Adding strictly correlated electrons to 7 sites of a triangular lattice

A finite lattice model has any number of electrons, at most one per site. Along two unit vectors at 60°, the sites are A (3,0), B (1,1), C (2,1), D (3,1), E (0,3), F (1,3), G (0,4). The screened pair energy 100 exp(−r/5)/r is rounded to w = 82, 41, 34, 22, 18, 13 at squared distances r² = 1, 3, 4, 7, 9, 13. For 0 ≤ x ≤ 0.5 the mean occupations are ρ = A 0.7, B 0.5 + x, C 0.1 + x, D x, E 0.2 + x, F 0.8, G 0.9. A plan is a mixture of configurations (lists of occupied sites) with these means, and V(x) is the least mean repulsion of any plan.

The pair energies are
   B  C  D  E  F  G
A 41 82 82 18 22 13
B    82 34 41 34 22
C       82 34 41 22
D          22 34 18
E             82 82
F                82

Lower bounds. For a potential u on the sites, let c be the least of repulsion minus summed u over the 128 configurations. Averaging over a plan gives V(x) ≥ c + Σ u_i ρ_i(x), a line of slope u_B + u_C + u_D + u_E. Each u below is optimal at the stated x, and a configuration that attains c is in brackets.
1. At x = 0, u = (76, 97, 104, 74, 131, 138, 126) has c = 214 − 437 = −223 (ABFG) and Σuρ = 362.1 + 406x, so V ≥ 139.1 + 406x.
2. At x = 0.5, u = (180, 215, 256, 190, 252, 264, 217) has c = 441 − 1132 = −691 (ABCFG) and Σuρ = 716 + 913x, so V ≥ 25 + 913x.
3. Lines 1 and 2 cross at x ≈ 0.23, where u = (135, 163, 204, 144, 223, 227, 199) has c = 437 − 947 = −510 (ABEFG) and Σuρ = 601.7 + 734x, so V ≥ 91.7 + 734x.
4. Lines 1 and 3 cross at x ≈ 0.14, where u = (112, 104, 147, 122, 189, 196, 177) has c = 214 − 589 = −375 (ABFG) and Σuρ = 499 + 562x, so V ≥ 124 + 562x.
5. Lines 2 and 3 cross at x ≈ 0.37, where u = (159, 186, 227, 168, 223, 234, 199) has c = 441 − 1005 = −564 (ABCFG) and Σuρ = 637.9 + 804x, so V ≥ 73.9 + 804x.
6. Lines 1 and 4 cross at x ≈ 0.10, where u = (76, 97, 104, 86, 143, 150, 138) has c = 214 − 461 = −247 (ABFG) and Σuρ = 384.9 + 430x, so V ≥ 137.9 + 430x.
7. Lines 3 and 4 cross at x ≈ 0.19, where u = (122, 125, 166, 131, 210, 214, 186) has c = 238 − 671 = −433 (ABEF) and Σuρ = 545.1 + 632x, so V ≥ 112.1 + 632x.
8. Lines 3 and 5 cross at x ≈ 0.25, where u = (151, 179, 220, 160, 223, 227, 199) has c = 437 − 979 = −542 (ABEFG) and Σuρ = 622.5 + 782x, so V ≥ 80.5 + 782x.
9. Lines 2 and 5 cross at x ≈ 0.45, where u = (163, 191, 232, 173, 228, 240, 200) has c = 441 − 1026 = −585 (ABCFG) and Σuρ = 650.4 + 824x, so V ≥ 65.4 + 824x.
10. Lines 4 and 6 cross at x ≈ 0.11, where u = (112, 97, 140, 122, 182, 189, 177) has c = 214 − 575 = −361 (ABFG) and Σuρ = 487.8 + 541x, so V ≥ 126.8 + 541x.
11. Lines 4 and 7 cross at x = 0.17, where u = (113, 116, 157, 122, 201, 205, 186) has c = 214 − 620 = −406 (ABFG) and Σuρ = 524.4 + 596x, so V ≥ 118.4 + 596x.
12. Lines 2 and 9 cross at x ≈ 0.45, where u = (180, 208, 249, 190, 245, 257, 217) has c = 441 − 1111 = −670 (ABCFG) and Σuρ = 704.8 + 892x, so V ≥ 34.8 + 892x.
13. Lines 4 and 11 cross at x ≈ 0.16, where u = (112, 106, 147, 122, 191, 196, 177) has c = 214 − 591 = −377 (ABFG) and Σuρ = 500.4 + 566x, so V ≥ 123.4 + 566x.

Upper bounds. At both ends, and wherever the highest line changes, a plan attains it:
x = 0: 0.3 AFG + 0.2 ABFG + 0.2 BFG + 0.1 ABG + 0.1 AEF + 0.1 CEG costs 0.3·117 + 0.2·214 + 0.2·138 + 0.1·76 + 0.1·122 + 0.1·138 = 139.1.
Lines 1 and 6, x = 1.2/24 = 0.05: 0.4 ABFG + 0.2 AFG + 0.15 CEG + 0.1 AEF + 0.1 BFG + 0.05 BDG costs 0.4·214 + 0.2·117 + 0.15·138 + 0.1·122 + 0.1·138 + 0.05·74 = 159.4.
Lines 6 and 10, x = 11.1/111 = 0.1: 0.5 ABFG + 0.2 CEG + 0.1 AEF + 0.1 AFG + 0.1 BDFG costs 0.5·214 + 0.2·138 + 0.1·122 + 0.1·117 + 0.1·224 = 180.9.
Lines 10 and 4, x = 2.8/21 = 2/15: 17/30 ABFG + 2/15 CEG + 0.1 AEF + 1/15 BDFG + 1/15 CDEG + 1/30 AEFG + 1/30 CFG costs (17/30)·214 + (2/15)·138 + 0.1·122 + (1/15)·224 + (1/15)·260 + (1/30)·299 + (1/30)·145 = 2984/15.
Lines 4 and 13, x = 0.6/4 = 0.15: 0.6 ABFG + 0.1 CDEG + 0.1 CEG + 0.05 AEF + 0.05 AEFG + 0.05 BDFG + 0.05 CEF costs 0.6·214 + 0.1·260 + 0.1·138 + 0.05·122 + 0.05·299 + 0.05·224 + 0.05·157 = 208.3.
Lines 13 and 11, x = 5/30 = 1/6: 19/30 ABFG + 2/15 CDEG + 0.1 CEF + 1/15 AEFG + 1/30 BDEG + 1/30 CEG costs (19/30)·214 + (2/15)·260 + 0.1·157 + (1/15)·299 + (1/30)·219 + (1/30)·138 = 3266/15.
Lines 11 and 7, x = 6.3/36 = 0.175: 0.625 ABFG + 0.125 CDEG + 0.1 CEF + 0.05 AEFG + 0.05 BDEG + 0.025 ACEG + 0.025 CEFG costs 0.625·214 + 0.125·260 + 0.1·157 + 0.05·299 + 0.05·219 + 0.025·251 + 0.025·343 = 222.7.
Lines 7 and 3, x = 20.4/102 = 0.2: 0.6 ABFG + 0.1 ACEG + 0.1 BDEF + 0.1 CDEG + 0.1 CEFG costs 0.6·214 + 0.1·251 + 0.1·247 + 0.1·260 + 0.1·343 = 238.5.
Lines 3 and 8, x = 11.2/48 = 7/30: 0.5 ABFG + 2/15 CDEG + 0.1 BDEF + 1/15 ABEFG + 1/15 ACEFG + 1/15 ACEG + 1/15 BCFG costs 0.5·214 + (2/15)·260 + 0.1·247 + (1/15)·437 + (1/15)·478 + (1/15)·251 + (1/15)·283 = 7889/30.
Lines 8 and 5, x = 6.6/22 = 0.3: 0.5 ABFG + 0.2 ACEFG + 0.2 BCDEG + 0.1 BDEF costs 0.5·214 + 0.2·478 + 0.2·439 + 0.1·247 = 315.1.
Lines 5 and 9, x = 8.5/20 = 0.425: 0.25 ABCFG + 0.25 ABEFG + 0.2 BCDEG + 0.125 ABDFG + 0.1 BDEF + 0.075 ACEFG costs 0.25·441 + 0.25·437 + 0.2·439 + 0.125·382 + 0.1·247 + 0.075·478 = 415.6.
Lines 9 and 12, x = 30.6/68 = 0.45: 0.3 ABEFG + 0.2 ABCFG + 0.2 BCDEG + 0.1 ABDEF + 0.1 BCDFG + 0.05 ABDFG + 0.05 ACEFG costs 0.3·437 + 0.2·441 + 0.2·439 + 0.1·410 + 0.1·451 + 0.05·382 + 0.05·478 = 436.2.
Lines 12 and 2, x = 9.8/21 = 7/15: 4/15 ABEFG + 7/30 ABCFG + 0.2 BCDEG + 0.1 ABDEF + 0.1 BCDFG + 1/15 ABDEFG + 1/30 ACEFG costs (4/15)·437 + (7/30)·441 + 0.2·439 + 0.1·410 + 0.1·451 + (1/15)·627 + (1/30)·478 = 6766/15.
x = 0.5: 0.3 ABCFG + 0.2 ABDEFG + 0.2 ABEFG + 0.2 BCDEG + 0.1 BCDEF costs 0.3·441 + 0.2·627 + 0.2·437 + 0.2·439 + 0.1·486 = 481.5.
Mixing neighbouring plans attains it in between, so V is exact throughout. Its greatest sag below its end-to-end chord is 37.56, and relative to that the largest gap was 70% with 2 lines, 22% with 3 or 4, 3.3% with 5 or 6, 2.7% with 7, 1.6% with 8 or 9, 0.71% with 10 or 11 and 0.16% with 12.

At a kink two potentials are optimal, so their difference stops a combination of counts n from fluctuating:
x | slope | in every optimal plan
0.05 | 406 → 430 | n(DEFG) = 2
0.1 | 430 → 541 | 13n(EFG) + 12n(ACD) = 38
2/15 | 541 → 562 | n(BCEF) = 2
0.15 | 562 → 566 | n(BE) = 1
1/6 | 566 → 596 | 10n(BCE) + 9n(FG) + n(A) = 29, and also n(ABCE) = 2
0.175 | 596 → 632 | n(ABCDEF) = 3
0.2 | 632 → 734 | 38n(BC) + 13n(ADEFG) = 77
7/30 | 734 → 782 | n(ABCD) = 2
0.3 | 782 → 804 | 8n(AD) + 7n(BCF) = 22
0.425 | 804 → 824 | 6n(F) + 5n(BCDE) + 4n(A) + n(G) = 21, and also n(ABCDEF) = 4
0.45 | 824 → 892 | n(ABCDEFG) = 5
7/15 | 892 → 913 | n(BCEF) = 3
For any bias b between 430 and 541, V(x) − bx is least at x = 0.1. Of the slope's overall rise of 507, the kinks where the total number is sharp carry 102 at x = 0.2 (four electrons) and 68 at x = 0.45 (five electrons).